Quantum free energy of scalar vibrations on a two-dimensional net with coordination 3 at T = 1/4

The infinite net has sites A, B, C and D in each cell (r₁,r₂). The bonds are A–C, A–D, A–D(−1,0), B–B(0,1), B–C, C–D and their translates, where a bare letter means cell 0. Each site has one displacement u, with mass 2 on A, D and 1 on B, C. Bonds have energy ½κ(u − u′)², with κ = 1 on every bond. With ħ and Boltzmann's constant 1, bound W, the excess of the quantum over the classical free energy per mode.

Bounds are rounded outwards (lower ones down, upper ones up), and the gaps between them come from the printed numbers.

W is the mean of g = T ln(sinh y/y), y = 2√x, over the eigenvalues x = ω² of D, the matrix of force constants with each row divided by the mass of its site. As a sum of T ln(1 + x/ν²) over Matsubara frequencies ν, g(x) has derivatives of alternating sign. The largest absolute row sum of D is 6, so x ≤ 6.

Each of the two sites A and D has two springs to mass 2 and one spring to mass 1, so Dᵢᵢ = 3/2 and (D²)ᵢᵢ = (3/2)² + 2×1/4 + 1/2 = 13/4.
Site B has three springs to mass 1, so Dᵢᵢ = 3 and (D²)ᵢᵢ = 3² + 3×1 = 12.
Site C has two springs to mass 2 and one spring to mass 1, so Dᵢᵢ = 3 and (D²)ᵢᵢ = 3² + 2×1/2 + 1 = 11.

For k = 0, 1, …, the moments mₖ = ⟨xᵏ⟩ begin 1, 9/4, 59/8, 453/16, 3819/32, 34219/64, 319565/128, 3072631/256. The means of (6 − x)xᵏ begin 15/4, 49/8, 255/16, 1617/32, 11609/64, 91063/128.

A Gauss, Radau or Lobatto rule replaces the spectrum by a few weighted nodes with the same moments up to order K, fixing none, one or both ends of x's range as nodes. The others are the roots of a polynomial that is orthogonal under the weight which vanishes at those ends. The rule integrates a Hermite interpolant of g, whose remainder has one sign, so rules with a node at 0 give lower bounds and the others upper bounds.
K = 1: Lobatto gives (5/8) g(0) + (3/8) g(6), so W ≥ 0.245.
   Gauss gives g(9/4), so W ≤ 0.302.
K = 2: Radau gives (37/118) g(0) + (81/118) g(59/18), so W ≥ 0.2814.
   Radau gives (225/262) g(49/30) + (37/262) g(6) ≈ 0.1972 + 0.0924, so W ≤ 0.2896.
K = 3: Lobatto gives (178/765) g(0) + 0.69275 g(255/98) + (149/1998) g(6) ≈ 0 + 0.23556 + 0.04879, so W ≥ 0.2843.
   Gauss, from the roots of 74x² − 375x + 298, gives 0.5917 g(0.9868) + 0.4083 g(4.081) ≈ 0.0870 + 0.1991, so W ≤ 0.2861.
K = 4: Radau, from the roots of 298x² − 1911x + 2514, gives (206/1257) g(0) + 0.576695 g(1.84821) + 0.259423 g(4.56454) ≈ 0 + 0.14723 + 0.13797, so W ≥ 0.28520.
   Radau, from the roots of 178x² − 735x + 444, gives 0.471615 g(0.734863) + 0.4862069 g(3.39435) + (103/2442) g(6) ≈ 0.052970 + 0.205030 + 0.027593, so W ≤ 0.28560.
K = 5: Lobatto, from the roots of 28416x² − 156506x + 172803, gives 0.1372 g(0) + 0.503658900 g(1.52810126) + 0.33371796 g(3.9795705) + 0.025384009 g(6) ≈ 0 + 0.109152160 + 0.159562938 + 0.016605900, so W ≥ 0.285320.
   Gauss, from the roots of 13184x³ − 103966x² + 209637x − 78206, gives 0.338950 g(0.480639) + 0.484671 g(2.53324) + 0.176379 g(4.87189) ≈ 0.025598 + 0.161210 + 0.098609, so W ≤ 0.285417.
K = 6: Radau, from the roots of 625648x³ − 5698432x² + 14852274x − 10162597, gives 0.1040 g(0) + 0.371638 g(1.07593) + 0.387979 g(3.00034) + 0.136348 g(5.03178) ≈ 0 + 0.059067 + 0.148175 + 0.078128, so W ≥ 0.285370.
   Radau, from the roots of 2276672x³ − 16126208x² + 28656546x − 8947463, gives 0.2934110 g(0.3952302) + 0.465962 g(2.23107) + 0.2263796 g(4.456941) + 0.01424693 g(6) ≈ 0.0184005 + 0.1394709 + 0.1182014 + 0.0093202, so W ≤ 0.285393.

Gaps are relative to the last row's midpoint, W ≈ 0.285, and K = 9 is skipped.
K | W ≥ | W ≤ | gap/W
6 | 0.285370 | 0.285393 | 0.0081%
7 | 0.2853781 | 0.2853841 | 0.0021%
8 | 0.2853814 | 0.2853828 | 0.00049%
10 | 0.285381977 | 0.285382062 | 3.0×10⁻⁵%
These rules and 20 exact moments took 0.08 s. The Wigner–Kirkwood series begins 3/8 − 59/360 + 151/945 − 1273/6300 ≈ 0.1688. At K = 8, knowing only x ≤ 12 gives W ≤ 0.2853834, and having no ceiling W ≤ 0.2853841, which multiply the gap by 1.4 and 1.9.

The derivatives of √x and ln x alternate too, so the K = 10 rules put the zero-point energy per mode at 0.6902 ≤ ⟨ω⟩/2 ≤ 0.6946. For the classical free energy T⟨ln(ω/T)⟩ they give only the upper bound 0.4004, since the lower rule has a node at ω = 0.